Casimir bounds for Cu₆Gd as a vertex-sharing double cubane

Sites 1, 2, 3, 5, 6, 7 are Cu²⁺ (s = 1/2); site 4 is Gd³⁺ (s = 7/2). H = Σ J Sᵢ·Sⱼ over 12 bonds (model values, cm⁻¹):
J = 100 on 1–2, 1–3, 2–3, 5–6, 5–7, 6–7
J = −6 on 1–4, 2–4, 3–4, 4–5, 4–6, 4–7
Bound E₀, the lowest of its 512 energies, by splitting H into solvable pieces.

Bounds are rounded outwards (lower ones down, upper ones up). Gaps come from the printed bounds.

If H is a sum of pieces, E₀ is at least the sum of their lowest eigenvalues. S(A) sums the spins on the sites A, so S(A)² = Σ s(s+1) + 2Σ Sᵢ·Sⱼ. Two such spins of sizes a and b, coupled to c (written a ⊗ b → c), have S(A)·S(B) = [c(c+1) − a(a+1) − b(b+1)]/2. Images are under the 72 symmetries generated by (2 3), (6 7), (5 6), (1 2) and (1 5)(2 6)(3 7).

Minimizing each bond, E₀ ≥ −6×100×(1/2)×(1/2 + 1) − 6×6×(1/2)×(7/2) = −513. That would need S₁·S(2,3) = −2×0.75 = −1.5, below its minimum −1.

A star is a site with some of its neighbours. A linear program shares the couplings among stars:
  50 S₁·S(2,3) ≥ −50×(1/2)×(1 + 1) = −50; likewise S₂·S(1,3), S₃·S(1,2), S₅·S(6,7), S₆·S(5,7) and S₇·S(5,6)
  −6 S₁·S₄ ≥ −6×(1/2)×(7/2) = −10.5; likewise S₂·S₄, S₃·S₄, S₄·S₅, S₄·S₆ and S₄·S₇
Pairs in several pieces get their full J: 2×50 = 100 on 1–2 (and pairs equivalent by symmetry). So E₀ ≥ −6×50 − 6×10.5 = −363. No weights do better: ⟨Sᵢ·Sⱼ⟩ = −0.5 on 1–2, 1–3, 2–3, 5–6, 5–7, 6–7; 1.75 on 1–4, 2–4, 3–4, 4–5, 4–6, 4–7 obeys all such inequalities at this energy. But it makes S(1,2,3)² = 2.25 + 2×(−3×0.5) = −0.75, below its minimum 0.75.

Adding triangles and tetrahedra:
  50 S(1,2,3)² ≥ 50×(1/2)×(3/2) = 37.5; likewise S(5,6,7)²
  −6 S₁·S₄ ≥ −6×(1/2)×(7/2) = −10.5; likewise S₂·S₄, S₃·S₄, S₄·S₅, S₄·S₆ and S₄·S₇
Subtract the squares' s(s+1) terms, 300×0.75 = 225. So E₀ ≥ 2×37.5 − 6×10.5 − 225 = −213. Bicliques such as S(1,2)·S(3,4) gain nothing.

S(A)², S(B)² and S(A)·S(B) commute, so mixed pieces are solvable too, bonded or not:
  −6 S₄·S(1,2,3) + 50 S(1,2,3)² is least at 7/2 ⊗ 1/2 → 4: −6×1.75 + 50×0.75 = 27 [2 images]
Subtract the squares' s(s+1) terms, 300×0.75 = 225. So E₀ ≥ 2×27 − 225 = −171.

Any state's mean energy bounds E₀ from above. A collinear state with 2, 5 down frustrates 1–3, 2–4, 4–5, 6–7 and gives −4×25 − 4×10.5 + 2×10.5 + 2×25 = −71. In a coupled state Sᵢ acts as gᵢS(A) (projection theorem), with g = 1 at first. Joining A to B adds the energy K times the product S(A)·S(B), where K = Σ J gᵢgⱼ over the bonds between them:
  Align S(3,4,5) to 9/2: g = 1/9 for s = 1/2 and 7/9 for s = 7/2, inner bonds −2×6×1.75 = −21.
  S₆ with S₇, 1/2 ⊗ 1/2 → 0: product (0 − 0.75 − 0.75)/2 = −0.75, K = 100, energy −75.
  S₁ with S₂, 1/2 ⊗ 1/2 → 0: product (0 − 0.75 − 0.75)/2 = −0.75, K = 100, energy −75.
So E₀ ≤ −21 − 2×75 = −171, with S = 9/2 carried by S(3,4,5).

method | certified E₀ | relative gap to −171.00
12 bonds | ≥ −513.00 | 200%
+ 81 stars | ≥ −363.00 | 112%
+ 10 triangles and tetrahedra | ≥ −213.00 | 25%
+ 6 bicliques | ≥ −213.00 | 25%
2 pieces as above | ≥ −171.00 | 0
SDP, ⟨O†O⟩ ≥ 0 for O linear in the spins (3 moments, <0.1 s) | ≥ −230.68 | 35%
SDP, O quadratic (11 moments, <0.1 s) | ≥ −171.0001 | <0.001%
collinear | ≤ −71.00 | 58%
coupled | ≤ −171.00 | 0

The bounds meet: E₀ = −171 cm⁻¹ exactly, and the coupled state minimizes every piece of the last split at once.